Heat-bath dynamics of sequences of 3 letters with forbidden neighbours

Each site of an infinite chain holds one of a, b, c. There may be no string cc. A configuration's weight has a factor 3 for each a and 3 for each b. At rate 1 each site is redrawn given all the others. Bound the generator's gap Δ in equilibrium.

All bounds are rounded outwards (lower ones down, upper ones up). The percentage width comes from the printed bounds, as does the percentage after “at least”, which is rounded down.

Minus the generator is H = Σhᵢ, with projectors hᵢ = 1 − (conditional average over site i). In each context, with a dot for that site, the odds of a:b:c are
3:3:1 in a·a a·b b·a b·b
1:1:0 in a·c b·c c·a c·b c·c
The moves connect all fillings of 2 or more sites, so only constants are invariant.

Path coupling gives Δ ≥ κ if a one-site difference between two copies always heals faster, by κ, than it spreads. The same update rule extends to forbidden configurations, so the copies may pass through those. The difference heals at rate 1, and spreads at the total variation by which it shifts a neighbour's law. When the site beyond is a, b, c, that is:
difference | either side | worst total
a/b | 0, 0, 0 | 0
a/c | 1/7, 1/7, 0 | 2/7
b/c | 1/7, 1/7, 0 | 2/7
So κ = 1 − 2/7 = 5/7.

On 2 free sites (in parentheses) between fixed ones, the nonzero blocks of H are
a(aa,ab,ac,ba,bb,bc,ca,cb)a (and 3 more with this spectrum): [[16,−6,−2,−6,0,0,−2,0], [−6,16,−2,0,−6,0,0,−2], [−6,−6,19,0,0,−7,0,0], [−6,0,0,16,−6,−2,−2,0], [0,−6,0,−6,16,−2,0,−2], [0,0,−7,−6,−6,19,0,0], [−6,0,0,−6,0,0,19,−7], [0,−6,0,0,−6,0,−7,19]]/14, eigenvalues 0, 6/7, 1 (×2), 8/7, 2 (×3)
a(aa,ab,ba,bb,ca,cb)c (and 3 more with this spectrum): [[15,−7,−6,0,−2,0], [−7,15,0,−6,0,−2], [−6,0,15,−7,−2,0], [0,−6,−7,15,0,−2], [−6,0,−6,0,19,−7], [0,−6,0,−6,−7,19]]/14, eigenvalues 0, 1 (×3), 2 (×2)
c(aa,ab,ba,bb)c: [[2,−1,−1,0], [−1,2,0,−1], [−1,0,2,−1], [0,−1,−1,2]]/2, eigenvalues 0, 1 (×2), 2

A short certificate, checked exactly, is M = {h₁,h₂} + ΣᵢΣ_P aᵢ(P) Pᵢ ≥ 0, where h = ΣP, with one projector P for each context:
context | a₁, a₂ | 1 − Σa
a·a, a·b, b·a, b·b | 1/7, 1/7 | 5/7
a·c, b·c | 0, 2/7 | 5/7
c·a, c·b, c·c | 1/2, −3/14 | 5/7
The anticommutators have total weight 1 at distance 1, as in H², and farther terms commute and have products ≥ 0. So the translates of M add up to at most H² − (5/7)H, and Δ ≥ 5/7.

The transfer matrix on a, b, c is [[3,3,1], [3,3,1], [3,3,0]]. From x(x² − 6x − 6) = 0 its top eigenvalue is 3 + √15, with left vector (1, 1, 0.2910) and right (1, 1, 0.8730). Unrounded, these give P(aa) = 0.194, P(ab) = 0.194, P(ac) = 0.056, P(ba) = 0.194, P(bb) = 0.194, P(bc) = 0.056, P(ca) = 0.056, P(cb) = 0.056.

Upper bounds. A test function Σₓe^(ikx)uₓ gives Δ ≤ f/S, its Dirichlet form over its variance, per site. Below, [w] is 1 where the string w occurs and 0 elsewhere. For u = [c] at k = π, f sums probability × rate × |change|² over one direction of each move that contributes: (c→a) 0.1127 × 3/7 × 1; (c→b) 0.1127 × 3/7 × 1. S is the Fourier sum of the covariances at all distances, and both come from unrounded values. The best few distinct bounds from each length of string, with k the best multiple of π/2 or π/3 for each u:
u | mean | covariance at distance 0, 1, … | k | S | f | Δ ≤
[a] | 0.444 | 0.247, −0.00318, 0.000403 | π | 0.254 | 0.246 | 0.969
[c] | 0.113 | 0.100, −0.0127, 0.00161 | π | 0.129 | 0.0966 | 0.749
[a] − [b] | 0 | 0.887, 0, 0 | 0 | 0.887 | 0.887 | 1
[a] − [c] | 0.331 | 0.447, −0.0286, 0.00363 | π | 0.512 | 0.439 | 0.858
[aa] | 0.194 | 0.156, 0.0470, −0.000605 | 0 | 0.249 | 0.314 | 1.27
[ab] | 0.194 | 0.156, −0.0375, −0.000605 | π | 0.230 | 0.290 | 1.27
[aaa] | 0.0845 | 0.0774, 0.0298, 0.00896 | 0 | 0.1546 | 0.2461 | 1.60
[aba] | 0.0845 | 0.0774, −0.00714, 0.00896 | π | 0.110 | 0.162 | 1.48
Optimizing u on 2, 3, 4, 5, 6 sites (5, 14, 38, 104, 284 parameters, 0.6 s) gives Δ ≤ 0.7483, 0.746857, 0.746857, 0.746857, 0.746857 at k = π.

Lower bounds. Let εₘ be the least nonzero level of m consecutive terms with the worst fixed boundary. Terms more than 1 apart commute, so their products are ≥ 0, and ‖h‖ ≤ 1. Squaring the block and adding its translates, as Knabe did, then gives Δ ≥ (mεₘ − 1)/(m − 1). More flexibly, a semidefinite program makes Σᵢⱼhᵢhⱼ/(m − |i − j|) − γΣhᵢ/m + Y⊗1 − 1⊗Y ≥ 0 on the block, where Y acts on the excited states of m − 1 terms, within each class of strings that they connect. Over all translates Y cancels and only distant products are missing, so H² ≥ γH and Δ ≥ γ.
m | largest matrix | εₘ ≥ | that boundary | Knabe | unknowns in Y | γ | seconds
2 | 8 | 6/7 | a…a | 5/7 | 17 | 0.714 | 0.05
3 | 22 | 0.8104 | a…a | 0.7156 | 178 | 0.74607 | 0.08
4 | 60 | 0.7887 | a…a | 0.718 | 1470 | 0.746856 | 1
5 | 164 | 0.7766 | a…a | 0.720 | – | not run | 0.07

What mattered at m = 4. Each version of that inequality is limited by a worst block state (uncertified), whose products at distance 0, 1, … add up to about the best γ, in units of its energy. With Y = 0 it has 14, 36, 36, 14% of its energy on successive terms (averaged over degenerate states), whereas Y forces equal shares.
version | % of its energy in the leading contexts | products by distance | γ
Y = 0 | a·a: 25, a·b: 25, b·a: 25, b·b: 25 | 1.000, −0.283, 0.003, ≈0 | 0.719
no products beyond distance 1 | a·a: 25, a·b: 25, b·a: 25, b·b: 25 | 1.000, −0.270 | 0.729
full | a·a: 25, a·b: 25, b·a: 25, b·b: 25 | 1.000, −0.256, 0.003, ≈0 | 0.746856

So 0.746856 ≤ Δ ≤ 0.746857, a width of under 0.001% of the upper bound. The level ε₅ exceeds Δ by at least 3.9%.